H₄³⁺ as a triangle with a tail, lowest π state: a lower bound from the local energy of a combination of Slater functions

An electron moves around these fixed nuclei, with positions (x, y, z) in bohr:
  1: charge 1 at (1.24, 0, 0)
  2: charge 1 at (−4.82, 3.5, 0)
  3: charge 1 at (−4.82, −3.5, 0)
  4: charge 1 at (8.4, 0, 0)
E is the lowest level that is odd in z. In atomic units, without the constant repulsion between the nuclei, H = −∇²/2 + V, where V is the sum over the nuclei of −(charge)/(distance from the nucleus). The lowest such state is χ = z times a positive function, as it has no nodes beyond those that its symmetry forces. Since ∇²χ = 0, ∇²(χf) = χΔf, where Δf = ∇²f + 2∇χ·∇f/χ.
A variational calculation with many Gaussians gives E ≈ −0.5311 (computed). The task is to prove a lower bound without a basis set.

Terms that are alike share a coefficient, and are written as sums:
  Σ is over all the nuclei
  Σ_B is over nuclei 2 and 3
  Σ_K is over the pairs (1, 2) and (1, 3), 7.0 apart
  Σ_M is over the pair (1, 4), 7.2 apart
Inside a sum, a is the electron's distance from the first nucleus and b from the second. So |∇a| = 1 and Δa = 4/a, and c = ∇a·∇b is the cosine of the angle between the directions to the two nuclei. Also r² = x² + y² + z².

For a positive function P, which may have cusps but no kink across a surface, the local energy of φ = χP is
  W = Hφ/φ = V − ΔP/(2P).
For any state ψ of this symmetry, integration by parts gives ⟨ψ|H − W|ψ⟩ = ∫|∇ψ − ψ∇φ/φ|²/2 ≥ 0, so E ≥ inf W (Barta's inequality). If P is a linear combination of fixed functions, W ≥ a given bound is one linear constraint on the coefficients for each point, so the best bound comes from linear programs, and needs no integrals. Only a few constraints are active. Adding a multiple of f to P changes W at the rate ((V − W)f − Δf/2)/P. The sum of these rates, weighted by the active constraints' Lagrange multipliers, is the rate at which the best bound starts to change, so it gives the coefficient's sign. The exception is an f that outgrows P far away, as a negative coefficient would then make P negative. Limits are for ε → 0⁺. Where W diverges, the constraint is that its leading coefficient is not negative, and the rates are those of that coefficient. The rates use the printed coefficients. Multipliers and optimized values are only computed. The multipliers add up to 1, apart from those where W diverges, and negligible ones are left out. “Proved” means that P > 0 and W ≥ the bound were verified for all configurations by interval arithmetic on boxes, with 1/r as a coordinate far away, and with each pole bounded through its coefficient. Proved bounds are rounded down, and the gaps and their percentages come from the bounds and E as printed.

Far away, W tends to −k²/2 if P falls off as exp(−kr), so the bound can only approach E if k ≤ √(−2E) ≈ 1.03. Start with equal orbitals on all the nuclei, P = Σ(exp(−0.99a)). At a nucleus, W has a pole with coefficient 1.98/P minus the charge. For one nucleus of each kind:
  nucleus 1: P ≈ 1.003, coefficient 0.974
  nucleus 2: P ≈ 1.002, coefficient 0.976
  nucleus 4: P ≈ 1.001, coefficient 0.978
No pole is negative, and E ≥ −0.84 is proved, which leaves a gap of 0.31 to the computed E. W is lowest at (−2.7, 0, 0), 3.9 from nucleus 1, which is constraint (1).

Each new term comes from a scan of simple ones, with exponents and constants sized from the variational calculation. Every candidate in turn is added, with all the coefficients roughly optimized, and is set aside if that fails or makes them very large. One of the rest is picked by how close its bound comes to the computed E, with a penalty for a long formula. The other candidates shown are sampled afterwards, favouring those that gain, but leaving out any that beat it or nearly tie. Pairs of the candidates shown are tried too, though some may be skipped. A pair is kept only if it looks clearly better than those tried that include the term picked and have no tiny coefficient. These tries are reported only when they are adopted.

Round 1. About 110 candidates are tried for a term βf, including these:
  f = r² exp(−0.99√(10 + r²)), Δf = (10 + 0.9801r⁴/(10 + r²) + 0.99r⁴/((10 + r²)√(10 + r²)) − 8.91r²/√(10 + r²)) exp(−0.99√(10 + r²)). It outgrows P far away, so β ≥ 0.
  f = Σ_K(exp(−0.792a − 0.198b)), Δf = Σ_K((−3.168/a − 0.792/b + 0.039204(17 + 8c)) exp(−0.792a − 0.198b)).
  f = Σ_B(a exp(−1.5a)), Δf = Σ_B((4/a − 9 + 2.25a) exp(−1.5a)).
  f = Σ_K(ab exp(−0.495a − 0.495b)), Δf = Σ_K((4a/b + 4b/a − 0.99a(3 + c) − 0.99b(3 + c) + 2c + 0.49005ab(1 + c)) exp(−0.495a − 0.495b)). It outgrows P far away, so β ≥ 0.
  f = Σ_K((a + b) exp(−0.495a − 0.495b)), Δf = Σ_K((4/a − 1.98(a + b)/a + 4/b − 1.98(a + b)/b − 1.98(1 + c) + 0.49005(1 + c)(a + b)) exp(−0.495a − 0.495b)). It outgrows P far away, so β ≥ 0.
With all the coefficients optimized again:
  f | rate at (1) | best β | bound
  r² exp(−0.99√(10 + r²)) | 0.28 | 0.038 | −0.82
  Σ_K(exp(−0.792a − 0.198b)) | 0.18 | 4.6 | −0.76
  Σ_B(a exp(−1.5a)) | −0.047 | −0.93 | −0.77
  Σ_K(ab exp(−0.495a − 0.495b)) | 3.0 | 0.12 | −0.69
  Σ_K((a + b) exp(−0.495a − 0.495b)) | 1.7 | 0.19 | −0.70
Keep Σ_K(ab exp(−0.495a − 0.495b)), so that P = Σ(exp(−0.99a)) + β Σ_K(ab exp(−0.495a − 0.495b)).
With β = 0.2, E ≥ −0.692 is proved, which leaves a gap of 0.16.

Round 2. About 110 candidates are tried for a term γf, including these:
  f = Σ_K((a + b) exp(−0.495a − 0.495b)).
  f = Σ_M(exp(−0.99a)/(3 + b)), Δf = Σ_M((−3.96/(a(3 + b)) + 0.9801/(3 + b) − 4/(b(3 + b)²) + 1.98c/(3 + b)² + 2/(3 + b)³) exp(−0.99a)).
  f = Σ_M(exp(−0.495a − 0.99b)), Δf = Σ_M((−1.98/a − 3.96/b + 0.245025(5 + 4c)) exp(−0.495a − 0.99b)).
  f = z² exp(−0.99√(30 + r²))/(30 + r²), Δf = (6/(30 + r²) − 8.91z²/((30 + r²)√(30 + r²)) − 18z²/(30 + r²)² + 0.9801r²z²/(30 + r²)² + 4.95r²z²/((30 + r²)²√(30 + r²)) + 8r²z²/(30 + r²)³) exp(−0.99√(30 + r²)).
With all the coefficients optimized again:
  f | best γ | bound
  Σ_K((a + b) exp(−0.495a − 0.495b)) | −0.14 | −0.687
  Σ_M(exp(−0.99a)/(3 + b)) | 10 | −0.652
  Σ_M(exp(−0.495a − 0.99b)) | 1.1 | −0.658
  z² exp(−0.99√(30 + r²))/(30 + r²) | −100 | −0.654
Keep Σ_M(exp(−0.99a)/(3 + b)), so that P = Σ(exp(−0.99a)) + β Σ_K(ab exp(−0.495a − 0.495b)) + γ Σ_M(exp(−0.99a)/(3 + b)).
With γ = 10 and β = 0.4, E ≥ −0.653 is proved, which leaves a gap of 0.12.
At the optimum, the active constraints are:
  (1) (−1.04, 0, 0), 2.3 from nucleus 1: multiplier 0.41
  (2) (−4.8, 0, 0), 3.5 from nuclei 2 and 3: multiplier 0.35
  (3) (−3.71, 1.43, 0), 2.3 from nucleus 2: multiplier 0.24

Round 3. So far k = 0.99. Try other values in P = Σ(exp(−ka)) + β Σ_K(ab exp(−0.5ka − 0.5kb)) + γ Σ_M(exp(−ka)/(3 + b)), optimizing the coefficients for each:
  k = 0.74: −0.7016
  k = 0.82: −0.6862
  k = 0.89: −0.6716
  k = 0.96: −0.6570
  k = 0.99: −0.6517
  k = 1: −0.6519
So k stays at 0.99.

So far, P = Σ(exp(−0.99a)) + 0.4 Σ_K(ab exp(−0.495a − 0.495b)) + 10 Σ_M(exp(−0.99a)/(3 + b))
gives E ≥ −0.653. The gap is 23% of the binding energy, −E.

The search went further. Those steps are left out, as each gained little or was not proved, but they did lead to a better bound. The best one proved is E ≥ −0.641, which leaves a gap of 0.11, and comes from
  P = Σ(exp(−0.99a)) + 0.48 Σ_K(ab exp(−0.495a − 0.495b)) + 7 Σ_M(exp(−0.99a)/(3 + b)) − 80z² exp(−0.99√(30 + r²))/(30 + r²).